A moment bootstrap for the Hubbard model on the staggered dimer ladder at n = 1

Spin-½ electrons move on an infinite one-dimensional lattice with sites A, B, C and D in each cell. Each cell's bonds, with the far end's cell offset in brackets, are of three types:
  α (strong legs): A–B, D–C(1), with t = 1
  β (weak legs): C–D, B–A(1), with t = 0.7
  γ (rungs): A–C, B–D, with t = 0.25
Each site has three bonds.

  H = −Σ_bonds t T_ij + Σ_sites (U/2) q_i²,

with T_ij = Σ_σ (c†_iσ c_jσ + h.c.) and q_i = n_i − 1. Here U = 16. There is n = 1 electron per site, and e is the ground-state energy per site. Which families of operators raise the lower bound on e most?

Bounds on e are rounded outwards (lower ones down, upper ones up), and a tiny safety margin can shift even round values. Gaps and percentages come from the rounded bounds.

For any operators O_a, the matrix ⟨O_a† O_b⟩ is positive semidefinite. The expectation values (moments) of a ground state averaged over the symmetries of H, particle–hole included, obey this. So the least energy of all symmetric moments that do, and that have the given density, is a lower bound, which a sum of squares certifies. Sites are named by position, so B1 is site B of cell 1. The equation of motion
  [c↑(A1), H] = −0.7 c↑(B0) + 16(n↓(A1) − ½) c↑(A1) − c↑(B1) − 0.25 c↑(C1)
suggests which O to try.

Positive density matrices on single bonds, kept throughout, give e ≥ −0.45001. At that optimum the amplitudes g = ⟨c†_i↑ c_j↑⟩ around a site have Σg² = 3 × 0.219² ≈ 0.144, within Pauli's limit ⟨n↑⟩(1 − ⟨n↑⟩) = 0.500 × 0.500 ≈ 0.250. Operators are taken from windows: those of radius 0 to 4, counted in bonds, around the site A0 hold 1, 4, 8, 12 and 16 sites. Taking as O every c_i and c†_i in the largest window gains nothing at this precision. That optimum has Σg² = 3 × 0.219² ≈ 0.144. The site is empty, spin up, spin down or doubly occupied with probabilities 0.025, 0.475, 0.475 and 0.025, for which Cauchy–Schwarz allows 0.475(√0.025 + √0.025)² ≈ 0.048, so no state has these moments. Adding b_iσ = (2n_i,−σ − 1)c_iσ gives −0.18733. With windows of radius 0, 1, 2, 3 and 4 this bound is −0.45001, −0.18958, −0.18739, −0.18733 and −0.18733.

Upper bounds come from trial states. Uncorrelated sites, filled at random so as to minimize just the on-site terms, have energy 0. A Hartree–Fock state (local spins up to 0.49, hardly any net spin) gives e ≤ −0.09670. Matrix-product states of bond dimension 16, 40 and 100 give e ≤ −0.13961, −0.14331 and −0.14358. A gap is the distance from a lower bound to −0.14358, relative to the energy 0.14358 gained over the uncorrelated sites.

Each round now tries every remaining family and keeps the best. One-site operators fill the window of radius 3, and the others that of radius 2, which has 9 bonds. Here a pair i, j is a bond; a triple i, j, k is any three connected sites; l is two bonds from i; S is the spin. Adjoints and all spin components are included. The 4-site ρ is the density matrix of the sites A0 B0 C0 D0. A ground state also has ⟨[H, O]⟩ = 0, which is tried for number-conserving O of low degree whose equation needs no new moments. Trials above a size limit were skipped. Each entry is the rise of the rounded lower bound, in percent of the distance 0.04375 from −0.18733 to the upper bound, and 0 stands for anything under 0.05.
family | new moments at first | round 1 | round 2 | round 3
{n_i, n_i², S_i, c†_i c_j} | 125 | 0 | 0 | 0
{c_i c_i, c_i c_j} | 46 | 0 | 0 | 0
q_i c_j | 90 | 16.2 | 0.6 | 0.1
S_i c_j | 115 | 83.2 | kept | kept
c†_i c_j c_j | 87 | 1.8 | 0.4 | 0.2
S_i S_j | 41 | 0 | 0 | 0
S_i b_j | 115 | 82.3 | 8.3 | kept
c†_i c_j c_k | 798 | 5.3 | 6.1 | not tried
q_i q_j c_k | 473 | 0 | 0 | 0.1
c_i c_j c_k | 143 | 0 | 0 | 0
c_i c_l | 50 | 0 | 0 | 0
S_i c_l | 154 | 10.0 | 5.6 | 3.7
4-site ρ | 260 | 0 | 0.4 | 0.2
⟨[H, O]⟩ = 0 | 0 | 0 | 0.7 | 0
Once S_i c_j is in, the gain from ⟨[H, O]⟩ = 0 grows from 0% to 0.7%. Most of what S_i b_j offered in round 1 is also supplied by S_i c_j. Most of what q_i c_j offered in round 1 is also supplied by S_i c_j.

In the ladder each row adds to those above it. The last columns are some uncertified means at one optimum. Sums and limits use their unrounded values.
added | moments | largest matrix | seconds for this solve alone | lower bound | gap | q_i² | T_ij on α | T_ij on β | S_i·S_j on β | S_i·S_j on γ | Σg² | its Cauchy–Schwarz limit
bonds only | 19 | 4 | <0.1 | −0.45001 | 213% | 0.051 | 0.876 | 0.876 | −0.712 | −0.712 | 0.144 | 0.048
c_i | 31 | 16 | <0.1 | −0.45001 | 213% | 0.051 | 0.876 | 0.876 | −0.712 | −0.712 | 0.144 | 0.048
b_i | 59 | 32 | <0.1 | −0.18733 | 30% | 0.022 | 0.470 | 0.324 | −0.488 | −0.353 | 0.021 | 0.021
S_i c_j | 174 | 50 | <0.1 | −0.15095 | 5.1% | 0.019 | 0.446 | 0.205 | −0.295 | −0.086 | 0.015 | 0.018
S_i b_j | 356 | 68 | 0.2 | −0.14733 | 2.6% | 0.018 | 0.453 | 0.170 | −0.235 | −0.067 | 0.015 | 0.018
S_i c_l | 654 | 88 | 0.6 | −0.14570 | 1.5% | 0.018 | 0.458 | 0.154 | −0.189 | −0.061 | 0.015 | 0.017
A spin with three neighbours has Σ_j S_i·S_j ≥ −1.25. In the row 'b_i', a site holds a spin with probability 0.978, which allows −1.223, yet the sum is −1.465. The later rows respect this to 0.01.

From the bound −0.14570 after round 3, leaving out c_i costs 0.13180; b_i costs 0.13136; S_i b_j costs 0.00282; S_i c_j costs 0.00271; S_i c_l costs 0.00163.

Result: −0.14570 ≤ e ≤ −0.14358, a gap of 1.5%. The best mean-field energy found, −0.09670, is too high by 0.04688 to 0.04900.